Beyond T2 with three-electron density matrices: formyl fluoride (CHOF), (8e, 7o)

The model geometry is planar Cs, with these bond lengths in Å: C–F 1.33; C–O 1.18; C–H 1.11. Angles: O–C–F 123°, H–C–F 110°. H is the Coulomb Hamiltonian of 8 electrons in the 7 natural orbitals of a ¹A′ CASSCF/cc-pVDZ solution, with 8 inner orbitals (8 a′) kept full. This finite model is defined by its integrals in double precision, and its lower bounds say nothing about the continuum.

Orbitals (Cs labels; main atomic weights):
1 (a″): F 2pπ
2 (a′): σ(C–O); O 2p 53%, C 2p 17%
3 (a′): σ(C–F); F 2p 61%, C 2p 22%
4 (a″): π(C–O); O 2p 66%, C 2p 31%
5 (a″): π*(C–O); C 2p 60%, O 2p 32%
6 (a′): σ*(C–F, C–O); C 2s 36%, C 2p 21%, F 2p 16%
7 (a′): σ*(C–O); C 2p 44%, O 2p 16%, non-valence 18%

The determinant Φ with occupations |2222000⟩ lies at −212.7596 hartree. E is H's lowest singlet eigenvalue, in millihartree (mEh) from there, and −E will be called the correlation energy. How much of the gap that the two-electron conditions leave do the four three-electron conditions close, and which of them matter?

Energy bounds are rounded outwards (lower ones down, upper ones up). The gaps and percentages that follow come from the printed numbers.

⟨H⟩ is linear in the one- and two-electron density matrices (the moments), so its minimum under conditions that every state obeys is a lower bound, here certified in interval arithmetic. The minimizing moments are called the optimum. With annihilators a, occupations n = a†a and their total N, ⟨B†B⟩ ≥ 0 for any linear combination B of monomials aa (D), a†a† (Q) or a†a (G). For aaa (T1) or a†aa (T2), the three-electron terms cancel in ⟨B†B + BB†⟩ ≥ 0. The moments are spin-invariant, and obey the sum rules ⟨X(N − 8)⟩ = ⟨XS_z⟩ = 0 for X = 1 or a†a.

Full CI (254 ¹A′ functions) gives a state Ψ with the leading weights |2222000⟩ 0.950, |2220200⟩ 0.021, |2121101⟩ 0.0043, |2202020⟩ 0.0041, |2121110⟩ 0.0037, |1212110⟩ 0.0030. Ψ proves E ≤ −101.0034 and is numerically exact, so a lower bound's gap to that is its own slack. With two-electron moments alone:
conditions | E ≥ | gap | gap over −E | seconds
DQG | −105.49 | 4.4866 | 4.4% | 0.3
DQG+T1 | −102.655 | 1.6516 | 1.6% | 0.5
DQG+T1+T2 | −101.213 | 0.2096 | 0.21% | 3.7

T1 and T2 each ask only that a sum of two squares be positive. With three-electron moments as further unknowns, each square can be held positive alone: ⟨B†B⟩ ≥ 0 for B of type aaa (D3) and a†a†a† (Q3), which add up to T1, and a†aa (E3) and a†a†a (F3), which add up to T2. The sum rules, now also with X = a†a†aa, tie the 56 electron triples to the 28 pairs. The unknowns grow from 353 to 3,871, and the new conditions are matrices of these sizes, by spatial symmetry.
operators | a′ | a″
D3, Q3, spin 1/2 | 56 | 56
D3, Q3, spin 3/2 | 16 | 19
E3, F3, spin 1/2 | 172 | 171
E3, F3, spin 3/2 | 72 | 75

Each line below adds some of them to DQG+T1+T2. An eigenvalue is the least value of a condition's mean square over B with coefficients of norm 1, and the last column has those below −10⁻⁵ of the conditions left out, at the optimum found. That optimum is uncertified. Its three-electron moments do not enter ⟨H⟩ and need not be unique, so one violated inequality can sometimes be mended at no cost, even where the whole condition cannot.
added | E ≥ | gap over −E | share of the DQG+T1+T2 gap closed | seconds | eigenvalues
D3 and Q3 | −101.213 | 0.21% | 0% | 67 | E3 −0.0034, F3 −0.0040
E3 | −101.0608 | 0.057% | 73% | 76 | Q3 −0.00029, F3 −0.00040
F3 | −101.0180 | 0.014% | 93% | 76 | D3 −0.00007, E3 −0.00012
E3 and F3 | −101.0075 | 0.0041% | 98% | 100 | –
all four | −101.0071 | 0.0037% | 98% | 101 | –

With D3 and Q3, the optimum violates F3, for example on orbitals 1 [F 2pπ], 2 [σ(C–O)], 4 [π(C–O)], 5 [π*(C–O)] and 6 [σ*(C–F, C–O)]. Take B₁ = a†₅↑a†₆↑a₄↓, B₂ = a†₄↑a†₆↑a₅↓ and B₃ = a†₁↑a†₂↑a₅↓.
rounded mean of | Ψ | optimum
B₁†B₁ = n₄↓(1−n₅↑)(1−n₆↑) = n₄↓ − n₄↓n₅↑ − n₄↓n₆↑ + n₄↓n₅↑n₆↑ | 0.95584 | 0.95595
B₂†B₂ = (1−n₄↑)n₅↓(1−n₆↑) | 0.02134 | 0.02137
B₃†B₃ = (1−n₁↑)(1−n₂↑)n₅↓ | 0.00002 | 0.00003
B₁†B₂ = −(1−n₆↑)a†₄↑a†₄↓a₅↓a₅↑ | 0.14165 | 0.14177
B₁†B₃ = a†₄↓a₆↑a₅↑a†₁↑a†₂↑a₅↓ = −a†₁↑a†₂↑a†₄↓a₆↑a₅↓a₅↑ | 0.00171 | 0.00379
B₂†B₃ = n₅↓a†₁↑a†₂↑a₆↑a₄↑ | 0.00026 | 0.00029
For B = B₁ − 6B₂ − 10B₃, the last column gives ⟨B†B⟩ = 0.95595 + 36×0.02137 + 100×0.00003 − 12×0.14177 − 20×0.00379 + 120×0.00029 = −0.01397, against 0.02328 in Ψ. T2 lets this pass, because the optimum's ⟨BB†⟩ is about 97, which makes up for it. Imposing this 3×3 block alone gains next to nothing.

With E3, the optimum violates F3, for example on orbitals 1 [F 2pπ] and 4 [π(C–O)]. For B = a†₁↑a†₄↑a₁↓, B†B = (1−n₁↑)n₁↓(1−n₄↑) = n₁↓ − n₁↑n₁↓ − n₁↓n₄↑ + n₁↑n₁↓n₄↑ has the mean 0.000004 in Ψ, but −0.000016 in that optimum. T2 lets this pass, because the optimum's ⟨BB†⟩ is about 0.0023, which makes up for it. Imposing this inequality alone gains next to nothing.

The optima can be compared with Ψ. In this selection, n with no arrow counts both spins, and S is an orbital's spin.
rounded mean of | Ψ | all four | DQG+T1+T2 | DQG
n₁ | 1.994 | 1.994 | 1.994 | 1.992
n₂ | 1.982 | 1.982 | 1.982 | 1.981
n₃ | 1.977 | 1.977 | 1.977 | 1.976
n₄ | 1.946 | 1.946 | 1.946 | 1.942
n₅ | 0.059 | 0.059 | 0.059 | 0.065
n₆ | 0.026 | 0.026 | 0.026 | 0.028
n₇ | 0.016 | 0.016 | 0.016 | 0.017
a†₅↑a†₅↓a₄↓a₄↑ | −0.143 | −0.143 | −0.143 | −0.148
a†₆↑a†₆↓a₃↓a₃↑ | −0.065 | −0.065 | −0.065 | −0.065
a†₆↑a†₆↓a₂↓a₂↑ | −0.034 | −0.034 | −0.035 | −0.045
S₄·S₅ | −0.007 | −0.007 | −0.006 | −0.006

So −101.0071 ≤ E ≤ −101.0034. The three-electron conditions divide the gap by about 0.2096/0.0037 = 57, for 27 times the run time.